Weighted clusters for the spin-1 Heisenberg model on the J₁–J₂ diamond lattice, J = (1, 0.2)

Spins 1 sit on the infinite J₁–J₂ diamond lattice. Its 3D cell has two sites (A1, A2), and A2(1,0,0) is A2 shifted by (1,0,0) cells. Each cell's 16 bonds form two symmetry classes:
class 1, J₁ = 1: A1–A2, A1–A2(1,0,0), A1–A2(0,1,0), A1–A2(0,0,−1) (first neighbours, making a connected net)
class 2, J₂ = 0.2: A1–A1(1,0,0), A1–A1(0,1,0), A1–A1(0,0,1), A1–A1(1,−1,0), A1–A1(1,0,1), A1–A1(0,1,1), A2–A2(1,0,0), A2–A2(0,1,0), A2–A2(0,0,1), A2–A2(1,−1,0), A2–A2(1,0,1), A2–A2(0,1,1) (second neighbours, making separate nets)
H = Σ J Sᵢ·Sⱼ counts each bond once, with ħ = 1. Bound the ground-state energy per site, e.

Bounds are rounded outwards (lower ones down, upper ones up), and a tiny safety margin can shift even round values. Unless stated otherwise, gaps and percentages come from the printed numbers.

Let c₁, c₂ be the means of ⟨S·S⟩ over each class. Then e = 2c₁ + 1.2 c₂. Adding angular momenta shows 4c₁ ≥ −5 on a four-arm star (A1, A2, A2(1,0,0), A2(0,1,0), A2(0,0,−1)) and 4c₁ + 6c₂ ≥ −5 on a 5-site simplex (A1, A2, A1(−1,0,0), A1(0,−1,0), A1(0,0,1)). Multiplying by 0.3 and 0.2 and summing gives e ≥ −2.5000.

Any state bounds e from above. These repeat a unit along the given cell vectors, perhaps with commuting or disjoint gates on top, so that interval arithmetic can evaluate them on the infinite lattice.
optimized unit | repeated by | e ≤
14 unentangled spins | (1,1,3) (1,0,0) (1,−2,1) | −1.0241
six spins with 48 commuting gates exp(−iθSᶻSᶻ), one a bond, in local axes | (1,1,3) (1,0,0) (0,1,0) | −1.3480
one 10-site and one 8-site cluster | (1,0,2) (1,0,−1) (1,−3,−1) | −1.2948
one 10-site and one 8-site cluster joined by six 3-site gates | (1,0,2) (1,0,−1) (1,−3,−1) | −1.3801

For Anderson's cluster bound, spread one cell's total couplings, 4 for c₁ and 2.4 for c₂, over the matching terms in a cluster, to make an operator W. Averaged over its symmetry copies, ⟨W⟩ = 2e in the ground state, so e ≥ λ/2 for its lowest eigenvalue λ. The weights can be tuned, and other terms added with weights that cancel over equivalent places, since neither changes that average. These are six of 40 clusters tried with tuned weights, each the best trade-off of bound and simplicity in its size range, except V, picked as a weaker contrast:
I, A1 with three of its 16 neighbours: A1, A2(1,0,0), A2(0,1,0), A2(0,0,−1)
II, A1 with four of its 16 neighbours: A1, A2, A2(1,0,0), A2(0,1,0), A2(0,0,−1)
III, a class-2 tetrahedron with three of its 37 neighbours: A1, A1(1,0,0), A1(1,−1,0), A1(1,0,1), A2(1,0,0), A2(0,1,0), A2(0,0,−1)
IV, a class-1 bond with six of its 24 neighbours: A1, A2, A1(−1,0,0), A1(0,−1,0), A1(0,0,1), A2(1,0,0), A2(0,1,0), A2(0,0,−1)
V, a class-2 tetrahedron with four of its 34 neighbours: A1, A1(1,0,0), A1(0,1,0), A1(0,0,−1), A2, A2(2,0,0), A2(0,2,0), A2(0,0,−2)
VI, a class-2 tetrahedron with six of its 37 neighbours: A1, A1(1,0,0), A1(1,−1,0), A1(1,0,1), A2(1,0,0), A2, A2(0,1,0), A2(0,0,−1), A2(1,−1,0), A2(1,0,1)

The table has certified lower bounds on e, with the number of free weights in brackets. The gap is from a row's best bound to the best trial state's energy, relative to that energy's magnitude, 1.3801.
cluster | sites | bonds by class | equal weights | tuned weights | added pair terms | added four-site terms | gap | seconds
I | 4 | 3+3 | −2.1334 | none free | none free | none free | 55% | <0.1
II | 5 | 4+6 | −1.7001 | none free | none free | none free | 23% | <0.1
III | 7 | 6+9 | −2.0619 | −1.6718 (8) | −1.6684 (18) | −1.6532 (49) | 20% | 1
IV | 8 | 7+12 | −1.9463 | −1.6395 (2) | −1.6292 (4) | −1.6211 (6) | 17% | 0.9
V | 8 | 4+6 | −4.2128 | none free | none free | none free | 205% | 0.1
VI | 10 | 9+17 | −2.2551 | −1.6280 (15) | −1.6195 (42) | not run | 17% | 56
On VI, tuned weights close 72% of the gap from −2.2551 and added pair terms 0.97%. The 7 sites of III beat the 8 of V by 2.5596.

Number the sites of VI from 1 to 10. Each row's terms share its weight evenly.
for | terms | equal weight | mean in a ground state of that W | tuned weight
c₁ | 1–5 | 4/9 | 0.600 | 1.0155
c₁ | 1–6 | 4/9 | −1.232 | 0.4427
c₁ | 1–7, 1–8 | 8/9 | −1.342 | 0.8865
c₁ | 2–5 | 4/9 | −1.603 | 0.5116
c₁ | 3–5, 4–5 | 8/9 | −0.752 | 1.0761
c₁ | 3–9, 4–10 | 8/9 | −1.783 | 0.0676
c₂ | 1–2 | 12/85 | −0.577 | 0.2364
c₂ | 1–3, 1–4 | 24/85 | −0.515 | 0.4662
c₂ | 2–3, 2–4 | 24/85 | 0.518 | 0.3554
c₂ | 3–4 | 12/85 | 0.035 | 0.1899
c₂ | 5–6 | 12/85 | −0.814 | 0.204
c₂ | 5–7, 5–8 | 24/85 | −0.711 | 0.4054
c₂ | 5–9, 5–10 | 24/85 | 0.557 | 0.0914
c₂ | 6–7, 6–8 | 24/85 | 0.916 | 0.3052
c₂ | 6–9, 6–10 | 24/85 | −0.853 | −0.0044
c₂ | 7–8 | 12/85 | 1.000 | 0.1544
c₂ | 9–10 | 12/85 | 0.035 | −0.0039
Equal weights let c₁ be −1.783 on 3–9 but 0.600 on the equivalent 1–5. Tuning gives these two terms the weights 0.034 and 1.0, and both means become −0.812 in a mixture of the tuned W's lowest states. For total Sᶻ = 0, 1, 2, 3, 4, W's lowest levels are −3.2559, −3.2559, −3.2558, −3.2558, −3.2558, and no other sector goes below the least of them. With these rounded weights, interval Cholesky factorization proves W ≥ −3.2559, so e ≥ −1.6280.

That optimum still tells apart operators that the lattice makes equivalent. Added terms equalize the sets (a) and (b) in turn, each the best of up to four tried, using 15 of the 27 further free weights.
set | added terms | mean just before its turn | weight
(a) | (S·S)² on 1–2 | 1.340 | 0.011
(a) | (S·S)² on 1–3, 1–4 | 1.340 | −0.028
(a) | (S·S)² on 2–3, 2–4 | 1.532 | 0.033
(a) | (S·S)² on 3–4 | 1.458 | 0.013
(a) | (S·S)² on 5–6 | 1.375 | −0.013
(a) | (S·S)² on 5–7, 5–8 | 1.340 | −0.026
(a) | (S·S)² on 5–9, 5–10 | 1.281 | −0.021
(a) | (S·S)² on 6–7, 6–8 | 1.556 | 0.018
(a) | (S·S)² on 6–9, 6–10 | 1.240 | 0.004
(a) | (S·S)² on 7–8 | 2.003 | 0.009
(a) | (S·S)² on 9–10 | 1.339 | 0
(b) | (S·S)² on 1–5 | 2.045 | 0.059
(b) | (S·S)² on 1–6 | 1.882 | 0.001
(b) | (S·S)² on 1–7, 1–8 | 1.900 | −0.001
(b) | (S·S)² on 2–5 | 1.863 | −0.017
(b) | (S·S)² on 3–5, 4–5 | 1.841 | −0.034
(b) | (S·S)² on 3–9, 4–10 | 1.755 | −0.008
The 17 earlier weights are now 1.114, 0.441, 0.879, 0.473, 1.032, 0.061, 0.234, 0.456, 0.354, 0.19, 0.216, 0.428, 0.085, 0.293, −0.002, 0.148, −0.002. With this rounding, W ≥ −3.2410, so e ≥ −1.6205, a gain of 0.0075. With unrounded weights, the two steps bring 55% and 45% of the gain. The table's −1.6195 comes from a separate certificate, with all 42 free weights tuned to seven decimals.

The best lower bound is the table's entry for VI with added pair terms, whose certificate isn't printed. So −1.6195 ≤ e ≤ −1.3801, which is 0.3560 to 0.5954 below the unentangled state's −1.0241.
uncertified mean | optimum of cluster VI | best trial state | difference × coefficient in e
c₁ | −0.8318 | −0.8061 | 0.0514
c₂ | 0.0367 | 0.1934 | 0.1880
The last column adds up to 0.2394, which is cluster VI's gap.

Retuning cluster IV, without added terms, at other values of J₂ gives these bounds, beside its uncertified means:
J₂ | e ≥ | c₁ | c₂
−0.4 | −4.9001 | −1.25 | 1.00
−0.2 | −3.7001 | −1.25 | 1.00
0 | −2.5001 | −1.25 | 1.00
0.4 | −1.9562 | −0.46 | −0.43
0.6 | −2.5125 | −0.41 | −0.47
1 | −4.0001 | 0.00 | −0.67
Used as a trial state at another J₂, the original ground state has energy e + (6c₂)(J₂ − 0.2), which can't be below that row's bound. Since e ≤ −1.3801, J₂ = 0.6 gives c₂ ≥ (−2.5125 + 1.3801)/2.4 ≥ −0.472 and J₂ = 0 gives c₂ ≤ (−2.5001 + 1.3801)/(−1.2) ≤ 0.934.